Free energy of the Ising model with couplings of both signs on the bilayer honeycomb lattice with two types of bond

The infinite bilayer honeycomb lattice has sites A, B, C and D in each cell (x,y). With a bare letter meaning cell 0, the bonds of type 1 are the translates of A–B, A–C, A–C(−1,0), A–C(0,−1), B–D, B–D(−1,0) and B–D(0,−1); those of type 2 are the translates of C–D. Each site has a spin + or −, and δᵢⱼ is 1 for equal spins and 0 otherwise. The Boltzmann weight has a factor 3^δᵢⱼ for each bond of type 1 and (3/5)^δᵢⱼ for each bond of type 2. Up to a shift of the energy's zero, that is H = −ΣJσᵢσⱼ with βJ₁ = 0.549 and βJ₂ = −0.255. Z sums these weights on a box of N sites with free boundaries. Bound p = lim (ln Z)/N, which is −βf per site.

Bounds are rounded outwards (lower ones down, upper ones up), and the gaps between them come from the printed numbers.

Give the states +, − independent probabilities (42/43, 1/43) on A and B; (14/15, 1/15) on C and D. By Gibbs–Bogoliubov, p is at least any state's entropy plus its mean log weight, here 0.1777 + 1.6084 ln 3 + 0.2189 ln(3/5), so p ≥ 1.8328.

Order the sites by y, then x, then letter, and write the weight as a product of one factor W per site, which depends on that site and on a few earlier ones, its shield. Summing over the last site turns its W into a number R(shield), and so on backwards, so each site multiplies Z by between min R and max R. Moving a positive factor from some sites in one W to their translates in another leaves p unchanged, and can make R more even. Each site is numbered 0, and its shield 1, 2, … is the first k of its list, but always includes those before the semicolon, with which it interacts.
A: C(−1,0), C(0,−1); D(−1,0), D(0,−1), C(1,−1), D(1,−1), C(2,−1), D(2,−1), C(3,−1), C(−2,0)
B: A, D(−1,0), D(0,−1); D(1,−1), C(1,−1), D(2,−1), C(−1,0), C(2,−1), D(3,−1), D(−2,0)
C: A; C(1,−1), B, D(1,−1), C(−1,0), C(2,−1), D(−1,0), D(2,−1), C(3,−1), C(−2,0)
D: C, B; D(1,−1), C(1,−1), D(−1,0), D(2,−1), C(−1,0), C(2,−1), D(3,−1), D(−2,0)
Shield states are listed up to reversing all spins.

With nothing moved, only the sites that interact with site 0 matter.
A: W = 3^(δ₀₁ + δ₀₂), so R(++) = 9 + 1 = 10, R(+−) = 2×3 = 6.
B: W = 3^(δ₀₁ + δ₀₂ + δ₀₃), so R(+++) = 27 + 1 = 28, R(++−) = R(+−+) = R(+−−) = 9 + 3 = 12.
C: W = 3^δ₀₁, and R = 3 + 1 = 4 always.
D: W = 3^δ₀₂ · (3/5)^δ₀₁, so R(++) = 9/5 + 1 = 14/5, R(+−) = 3/5 + 3 = 18/5.
Hence 6 × 12 × 4 × 14/5 ≤ e^(4p) ≤ 10 × 28 × 4 × 18/5, and 1.673 ≤ p ≤ 2.076.

At k = 2, move factors from 1,2 of A to 0,2 of C.
A: W = 3^(δ₀₁ + δ₀₂) · (2/3)^δ₁₂, so R(++) = 6 + 2/3 = 20/3, R(+−) = 2×3 = 6.
B: W = 3^(δ₀₁ + δ₀₂ + δ₀₃), so R(+++) = 27 + 1 = 28, R(++−) = R(+−+) = R(+−−) = 9 + 3 = 12.
C: W = 3^δ₀₁ · (3/2)^δ₀₂, so R(++) = 9/2 + 1 = 11/2, R(+−) = 3 + 3/2 = 9/2.
D: W = 3^δ₀₂ · (3/5)^δ₀₁, so R(++) = 9/5 + 1 = 14/5, R(+−) = 3/5 + 3 = 18/5.
Hence 6 × 12 × 9/2 × 14/5 ≤ e^(4p) ≤ 20/3 × 28 × 11/2 × 18/5, and 1.702 ≤ p ≤ 2.054.

At k = 4, move factors from 1,2 of A to 0,2 of C; 1,3 of A to 1,0 of D; 2,3 of A to 4,0 of D; 2,4 of A to 1,0 of D; 1,2 of B to 0,3 of A; 1,3 of B to 0,4 of A and 2,3 of B to 0,3 of D.
A: W = 3^(δ₀₁ + δ₀₂) · (3/5)^δ₁₂ · (4/5)^δ₁₃ · (6/7)^(δ₂₃ + δ₂₄) · (3/2)^(δ₀₃ + δ₀₄), so R(++++) = 8748/1225 + 432/1225 = 1836/245, R(+++−) = R(+−+−) = 972/175 + 108/175 = 216/35, R(++−+) = R(+−−+) = 243/35 + 27/35 = 54/7, R(++−−) = 27/5 + 27/20 = 27/4, R(+−++) = 27/5 + 12/5 = 39/5, R(+−−−) = 108/49 + 243/49 = 351/49.
B: W = 3^(δ₀₁ + δ₀₂ + δ₀₃) · (2/3)^(δ₁₂ + δ₁₃ + δ₂₃), so R(++++) = R(+++−) = 8 + 8/27 = 224/27, and otherwise R = 8.
C: W = 3^δ₀₁ · (5/3)^δ₀₂, so R(+−++) = R(+−+−) = R(+−−+) = R(+−−−) = 3 + 5/3 = 14/3, and otherwise R = 6.
D: W = 3^δ₀₂ · (3/5)^δ₀₁ · (5/4)^δ₀₁ · (7/6)^(δ₀₁ + δ₀₄) · (3/2)^δ₀₃, so R(++++) = 179/32, R(+++−) = 245/48, R(++−+) = 73/16, R(++−−) = 21/8 + 7/4 = 35/8, R(+−++) = 145/32, R(+−+−) = 77/16, R(+−−+) = 265/48, R(+−−−) = 7/8 + 21/4 = 49/8.
Hence 216/35 × 8 × 14/3 × 35/8 ≤ e^(4p) ≤ 39/5 × 224/27 × 6 × 49/8, and 1.728 ≤ p ≤ 1.944.

Next, arbitrary moved factors are optimized for each side separately, the lower one by a local search. The upper bound is then the Markov entropy decomposition, which replaces the entropy per site by that of a site given its shield. Gaps are relative to Δ = p − 1.5906, the gain over uniformly random states, which is 0.267 at the midpoint of the best bounds.
k | shield states | p ≥ | p ≤ | gap/Δ | time
1 | 9 | 1.842 | 2.076 | 88% | 0.2 s
2 | 10 | 1.843 | 2.050 | 78% | 0.2 s
3 | 16 | 1.847 | 1.938 | 34% | 0.2 s
4 | 32 | 1.850 | 1.886 | 13% | 0.3 s
6 | 128 | 1.852 | 1.873 | 7.9% | 0.5 s
8 | 512 | 1.852 | 1.864 | 4.5% | 2 s
10 | 2,048 | 1.8523 | 1.8621 | 3.7% | 28 s

The table's best lower bound uses factors that break the symmetry as the product state does. The symmetric ones found give only 1.837. The Bethe approximation, 1.8552, is not excluded by the bounds. At k = 8, the upper bound is 2.076 with nothing moved, no better with one-site factors, 1.869 with pairs, no better with triples and 1.864 with four-site factors, as with all factors.

The local distribution that attains the k = 10 upper bound has, uncertified, ⟨δᵢⱼ⟩ = 0.834 on type 1 and ⟨δᵢⱼ⟩ = 0.705 on type 2, against 0.919 and 0.876 in the product state. With the weight (3/5)^(δᵢⱼ) changed to w^(δᵢⱼ), the bounds on p are these.
w | product state ≥ | k = 8 ≥ | k = 8 ≤
1/4 | 1.704 | 1.746 | 1.761
2/5 | 1.745 | 1.787 | 1.803
1/2 | 1.792 | 1.814 | 1.834
3/5 | 1.832 | 1.852 | 1.864
2/3 | 1.856 | 1.869 | 1.882
3/4 | 1.882 | 1.894 | 1.905
5/6 | 1.906 | 1.9167 | 1.9251